Five particles on a line with contact forces, of masses 1, 1, 1, 3 and 3

In the 1D continuum (ħ = 1), five particles with masses 1, 1, 1, 3 and 3 have
H = p₁²/2 + p₂²/2 + p₃²/2 + p₄²/6 + p₅²/6 − 6δ(x₁₂) − 6δ(x₁₃) − 6δ(x₁₄) − 6δ(x₁₅) − 6δ(x₂₃) − 6δ(x₂₄) − 6δ(x₂₅) − 6δ(x₃₄) − 6δ(x₃₅) + δ(x₄₅).
E is the bottom of the spectrum at zero total momentum, with no exchange symmetry imposed. Here xᵢⱼ = xᵢ − xⱼ.

Final and intermediate bounds are rounded outwards (lower ones down, upper ones up). Percentage gaps come from the printed bounds.

1. Pairs. If the momentum k is conjugate to a separation x, the lowest level of ak² − gδ(x) is −g²/(4a). A sum of such terms is at least the sum of their minima, and repulsions can be dropped. If each particle splits its kinetic energy equally among its attractive pairs, they get a = 1/4, 1/4, 13/72, 13/72, 1/4, 13/72, 13/72, 13/72, 13/72, and E ≥ −(3·36/(1/4) + 6·36/(13/72))/4 = −5292/13 ≥ −407.1.

2. Local energy. The kinks of ψ = exp(−(3/2)(2|x₁₂| + 2|x₁₃| + 3|x₁₄| + 3|x₁₅| + 2|x₂₃| + 3|x₂₄| + 3|x₂₅| + 3|x₃₄| + 3|x₃₅| − |x₄₅|)) cancel every δ. With the particles in a given order, ψ decays along each gap at a rate that sums the coefficients across it. Let Q = Σ (change of rate at a particle)²/(its mass). With rates in units of 3/2, Hψ/ψ = −(9/8)Q. Up to symmetry, with relative multiplicities marked ×, the orders are
12345 (×2): rates 10, 16, 18, 8; Q = 10² + 6² + 2² + 10²/3 + 8²/3 = 584/3
12435 (×2): rates 10, 16, 12, 8; Q = 10² + 6² + 4²/3 + 4² + 8²/3 = 536/3
12453 (×2): rates 10, 16, 12, 10; Q = 10² + 6² + 4²/3 + 2²/3 + 10² = 728/3
14235 (×2): rates 10, 12, 12, 8; Q = 10² + 2²/3 + 4² + 8²/3 = 416/3
14253: rates 10, 12, 12, 10; Q = 10² + 2²/3 + 2²/3 + 10² = 608/3
41235: rates 8, 12, 12, 8; Q = 8²/3 + 4² + 4² + 8²/3 = 224/3
By Barta's inequality the worst order, 12453, gives E ≥ −(9/8)·(728/3) = −273.

3. The same ψ as a trial state. An order's weight is its relative multiplicity (1 unless marked) over the product of its rates:
Σ weights = 2/23040 + 2/15360 + 2/19200 + 2/11520 + 1/14400 + 1/9216 = 31/46080 ≤ 0.00067275,
Σ weights·Q = (1168/3)/23040 + (1072/3)/15360 + (1456/3)/19200 + (832/3)/11520 + (608/3)/14400 + (224/3)/9216 = 193/1728 ≥ 0.11168,
so E ≤ −(9/8)·0.11168/0.00067275 = −55840/299 ≤ −186.7.

Result: −273 ≤ E ≤ −186.7. Relative to the trial state's total binding, 186.7, the gaps are 118% (equal shares) and 46.2% (local energy). Orders equivalent to 12453 hold 15.5% of ψ², and those equivalent to 14235, with the largest weight, hold 25.8%.

The same argument bounds each pair of fragments. Their largest Q (0 for one without attraction) add up to one of these values, each shown for one split:
2345 and 1: 8² + 1²/3 + 1²/3 + 8² = 386/3
1235 and 4: 7² + 3² + 3²/3 + 7² = 110
345 and 12: 6² + 4²/3 + 2²/3 + 2² + 2² = 152/3
235 and 14: 5² + 5² + 3² + 3²/3 = 62
123 and 45: 4² + 4² = 32
So the break-up threshold is at least −(9/8)·(386/3) ≥ −144.8, and the cluster is bound by at least 41.9.

Second case. Five particles with masses 1, 1, 1, 3 and 3 have
H = p₁²/2 + p₂²/2 + p₃²/2 + p₄²/6 + p₅²/6 − 4δ(x₁₂) − 4δ(x₁₃) − δ(x₁₄) − δ(x₁₅) − 4δ(x₂₃) − δ(x₂₄) − δ(x₂₅) − δ(x₃₄) − δ(x₃₅) − 2δ(x₄₅).

1. Pairs. If each particle splits its kinetic energy equally among its pairs, they get a = 1/4, 1/4, 1/6, 1/6, 1/4, 1/6, 1/6, 1/6, 1/6, 1/12, and E ≥ −(3·16/(1/4) + 6/(1/6) + 4/(1/12))/4 = −69.

2. Local energy. The kinks of ψ = exp(−(1/4)(8|x₁₂| + 8|x₁₃| + 3|x₁₄| + 3|x₁₅| + 8|x₂₃| + 3|x₂₄| + 3|x₂₅| + 3|x₃₄| + 3|x₃₅| + 12|x₄₅|)) cancel every δ. With rates in units of 1/4, Hψ/ψ = −(1/32)Q. Up to symmetry, with relative multiplicities marked ×, the orders are
12345 (×2): rates 22, 28, 18, 21; Q = 22² + 6² + 10² + 3²/3 + 21²/3 = 770
12435 (×2): rates 22, 28, 37, 21; Q = 22² + 6² + 9²/3 + 16² + 21²/3 = 950
12453 (×2): rates 22, 28, 37, 22; Q = 22² + 6² + 9²/3 + 15²/3 + 22² = 1106
14235 (×2): rates 22, 37, 37, 21; Q = 22² + 15²/3 + 16² + 21²/3 = 962
14253: rates 22, 37, 37, 22; Q = 22² + 15²/3 + 15²/3 + 22² = 1118
41235: rates 21, 37, 37, 21; Q = 21²/3 + 16² + 16² + 21²/3 = 806
By Barta's inequality the worst order, 14253, gives E ≥ −(1/32)·1118 = −559/16 ≥ −34.94.

3. The same ψ as a trial state.
Σ weights = 2/232848 + 2/478632 + 2/501424 + 2/632478 + 1/662596 + 1/603729 ≤ 0.000023085,
Σ weights·Q = 1540/232848 + 1900/478632 + 2212/501424 + 1924/632478 + 1118/662596 + 806/603729 ≥ 0.021059,
so E ≤ −(1/32)·0.021059/0.000023085 ≤ −28.50.

Result: −34.94 ≤ E ≤ −28.50. Relative to the trial state's total binding, 28.50, the gaps are 142% (equal shares) and 22.6% (local energy). Orders equivalent to 14253 hold 6.5% of ψ², and those equivalent to 12345, with the largest weight, hold 37.2%.

The same argument bounds each pair of fragments. Their largest Q add up to one of these values, each shown for one split:
2345 and 1: 14² + 12²/3 + 12²/3 + 14² = 488
1235 and 4: 19² + 3² + 3²/3 + 19² = 734
345 and 12: 15²/3 + 15²/3 + 8² + 8² = 278
235 and 14: 11² + 11² + 3² + 3²/3 = 254
123 and 45: 16² + 16² + 12²/3 + 12²/3 = 608
So the break-up threshold is at least −(1/32)·734 ≥ −22.94, and the cluster is bound by at least 5.56.